From DQ towards DQG, one inequality at a time: triplet NaP, (4e, 5o)

The bond length is set to 2.67 Å. H is the Coulomb Hamiltonian of 4 electrons in the 5 natural orbitals of a ³A₂ CASSCF/cc-pVTZ solution, with 11 inner orbitals (7 a₁, 2 b₁, 2 b₂) kept full. This finite model is defined by its integrals in double precision, and its lower bounds say nothing about the continuum.

Orbitals (C2v labels; main atomic weights; outer means beyond the valence shells):
1 (a₁): σ on P; P 3p 54%, P 3s 40%
2 (b₁), 3 (b₂): P 3pπ
4 (b₁), 5 (b₂): outer P dπ

The determinant Φ with occupations |21100⟩ and unpaired spins up lies at −502.5781 hartree. E is H's lowest triplet eigenvalue, in millihartree (mEh) from there, and −E will be called the correlation energy. Starting from the DQ lower bound, how much does each short violated inequality of type G buy?

Energy bounds are rounded outwards (lower ones down, upper ones up). The gaps and percentages that follow come from the printed numbers.

⟨H⟩ is linear in the one- and two-electron density matrices (the moments), so its minimum under conditions that every state obeys is a lower bound, here certified in interval arithmetic. The minimizing moments are called the optimum. With annihilators a, occupations n = a†a and their total N, ⟨B†B⟩ ≥ 0 for any linear combination B of monomials aa (D), a†a† (Q) or a†a (G). With S_z = S = 1, the sum rules are ⟨X(N↑ − 3)⟩ = ⟨X(N↓ − 1)⟩ = ⟨XS₊⟩ = 0 for X = 1 or a†a.

Full CI (12 ³A₂ functions) gives a state Ψ with the leading weights |21100⟩ 0.984, |02110⟩ 0.0039, |01201⟩ 0.0039, |01120⟩ 0.0035, |01102⟩ 0.0035, |20011⟩ 0.0011 and occupations 1.971, 1.003, 1.003, 0.012, 0.012. Ψ proves E ≤ −16.2614 and is numerically exact, so a lower bound's gap to that is its own slack. DQ gives E ≥ −21.07, a gap of 30% of the correlation energy, and DQG gives E ≥ −16.2730 (0.071%, in 0.06 s). Each step below finds a few monomials that expose a violation in the last optimum, imposes the condition on all their combinations (a small block of its matrix), and minimizes again. Progress is given as a share of the way from DQ to DQG. Moments are uncertified, and those of the DQ optimum include the occupations 1.965, 1.001, 1.001, 0.017, 0.017.

Step 1. The optimum violates G on orbital 1 [σ on P]. For B = a†₁↑a₁↓, B†B = (1−n₁↑)n₁↓ = n₁↓ − n₁↑n₁↓ has the rounded mean 0.000 in Ψ, but −0.007 in that optimum. Then E ≥ −18.33, up by 2.74, and 57% of the way.

Step 2. The optimum violates G on orbitals 4, 5 [outer P dπ]. Take B₁ = a†₄↑a₅↓ and B₂ = a†₅↑a₄↓.
rounded mean of | Ψ | after step 1
B₁†B₁ = (1−n₄↑)n₅↓ = n₅↓ − n₄↑n₅↓ | 0.0035 | 0.0016
B₂†B₂ = n₄↓(1−n₅↑) = n₄↓ − n₄↓n₅↑ | 0.0035 | 0.0016
B₁†B₂ = a†₅↓a₄↑a†₅↑a₄↓ = −a†₅↑a†₅↓a₄↓a₄↑ | −0.0035 | −0.0047
In the last column the cross term's size exceeds the Cauchy–Schwarz limit √(0.0016×0.0016) = 0.0016. For B = B₁ + B₂, ⟨B†B⟩ = 0.0016 + 0.0016 − 2×0.0047 = −0.0062, against 0.0000 in Ψ. Then E ≥ −17.75, up by 0.58, and 69% of the way.

Step 3. The optimum violates G on orbital 4 [outer P dπ]. For B = a†₄↑a₄↓, B†B = (1−n₄↑)n₄↓ = n₄↓ − n₄↑n₄↓ has the rounded mean 0.000 in Ψ, but −0.002 in that optimum. Then E ≥ −17.57, up by 0.18, and 73% of the way.

Step 4. The optimum violates G on orbitals 1 [σ on P], 2 [P 3pπ] and 4 [outer P dπ]. Take B₁ = a†₂↑a₄↓ and B₂ = a†₁↑a₁↓.
rounded mean of | Ψ | after step 3
B₁†B₁ = (1−n₂↑)n₄↓ = n₄↓ − n₂↑n₄↓ | 0.0000 | 0.0011
B₂†B₂ = (1−n₁↑)n₁↓ = n₁↓ − n₁↑n₁↓ | 0.0000 | 0.0000
B₁†B₂ = a†₄↓a₂↑a†₁↑a₁↓ = a†₁↑a†₄↓a₂↑a₁↓ | 0.0000 | 0.0039
In the last column B₂ has a mean square of about zero, which by Cauchy–Schwarz leaves no room for such a cross term. For B = B₁ − B₂, ⟨B†B⟩ = 0.0011 + 0.0000 − 2×0.0039 = −0.0067, against 0.0000 in Ψ. Then E ≥ −17.39, up by 0.18, and 77% of the way.

Step 5. The optimum violates G on orbital 5 [outer P dπ]. For B = a†₅↑a₅↓, B†B = (1−n₅↑)n₅↓ = n₅↓ − n₅↑n₅↓ has the rounded mean 0.0000 in Ψ, but −0.0020 in that optimum. Then E ≥ −17.28, up by 0.11, and 79% of the way.

Step 6. The optimum violates G on orbitals 1 [σ on P], 3 [P 3pπ] and 5 [outer P dπ]. Take B₁ = a†₃↑a₅↓ and B₂ = a†₁↑a₁↓.
rounded mean of | Ψ | after step 5
B₁†B₁ = (1−n₃↑)n₅↓ = n₅↓ − n₃↑n₅↓ | 0.0000 | 0.0023
B₂†B₂ = (1−n₁↑)n₁↓ = n₁↓ − n₁↑n₁↓ | 0.0000 | 0.0000
B₁†B₂ = a†₅↓a₃↑a†₁↑a₁↓ = a†₁↑a†₅↓a₃↑a₁↓ | 0.0000 | 0.0035
In the last column B₂ has a mean square of about zero, which by Cauchy–Schwarz leaves no room for such a cross term. For B = B₁ − B₂, ⟨B†B⟩ = 0.0023 + 0.0000 − 2×0.0035 = −0.0047, against 0.0000 in Ψ. Then E ≥ −17.11, up by 0.17, and 83% of the way.

Step 7. The optimum violates G on orbitals 2 [P 3pπ] and 5 [outer P dπ]. For B = a†₂↑a₅↓, B†B = (1−n₂↑)n₅↓ = n₅↓ − n₂↑n₅↓ has the rounded mean 0.0000 in Ψ, but −0.0017 in that optimum. Then E ≥ −17.08, up by 0.03, and 83% of the way.

Step 8. The optimum violates G on orbitals 2, 3 [P 3pπ] and 4, 5 [outer P dπ]. Take B₁ = a†₂↑a₄↓ and B₂ = a†₃↑a₅↓.
rounded mean of | Ψ | after step 7
B₁†B₁ = (1−n₂↑)n₄↓ = n₄↓ − n₂↑n₄↓ | 0.0000 | 0.0017
B₂†B₂ = (1−n₃↑)n₅↓ = n₅↓ − n₃↑n₅↓ | 0.0000 | 0.0002
B₁†B₂ = a†₄↓a₂↑a†₃↑a₅↓ = −a†₃↑a†₄↓a₅↓a₂↑ | 0.0000 | 0.0027
In the last column the cross term's size exceeds the Cauchy–Schwarz limit √(0.0017×0.0002) = 0.0006. For B = B₁ − B₂, ⟨B†B⟩ = 0.0017 + 0.0002 − 2×0.0027 = −0.0035, against 0.0000 in Ψ. Then E ≥ −17.06, up by 0.02, and 84% of the way.

Step 9. The optimum violates G on orbitals 3 [P 3pπ] and 4 [outer P dπ]. For B = a†₃↑a₄↓, B†B = (1−n₃↑)n₄↓ = n₄↓ − n₃↑n₄↓ has the rounded mean 0.0000 in Ψ, but −0.0020 in that optimum. Then E ≥ −16.99, up by 0.07, and 85% of the way.

Step 10. The optimum violates G on orbitals 2, 3 [P 3pπ] and 4, 5 [outer P dπ]. Take B₁ = a†₄↑a₂↓ and B₂ = a†₅↑a₃↓.
rounded mean of | Ψ | after step 9
B₁†B₁ = n₂↓(1−n₄↑) = n₂↓ − n₂↓n₄↑ | 0.0000 | 0.0001
B₂†B₂ = n₃↓(1−n₅↑) = n₃↓ − n₃↓n₅↑ | 0.0000 | 0.0001
B₁†B₂ = a†₂↓a₄↑a†₅↑a₃↓ = −a†₂↓a†₅↑a₄↑a₃↓ | 0.0000 | 0.0013
In the last column the cross term's size exceeds the Cauchy–Schwarz limit √(0.0001×0.0001) = 0.0001. For B = B₁ − B₂, ⟨B†B⟩ = 0.0001 + 0.0001 − 2×0.0013 = −0.0024, against 0.0000 in Ψ. Then E ≥ −16.97, up by 0.02, and 85% of the way.

Some later steps, taken in the same way:
step | type | the block's lowest eigenvalue | E ≥ | of the way | gap over −E
15 | G | −0.00076 | −16.93 | 86% | 4.1%
20 | G | −0.00082 | −16.87 | 88% | 3.7%
30 | G | −0.00031 | −16.72 | 91% | 2.8%
40 | G | −0.00013 | −16.66 | 92% | 2.5%

At step 10, withdrawing the block of step 1, 2, 3, 4, 5, 6, 7, 8, 9 or 10 would cost under 0.01, 0.15, 0.33, 0.23, 0.33, 0.23, 0.06, 0.05, 0.06 or 0.02 mEh. After step 40, the whole matrix still has an eigenvalue of −0.0016 in G.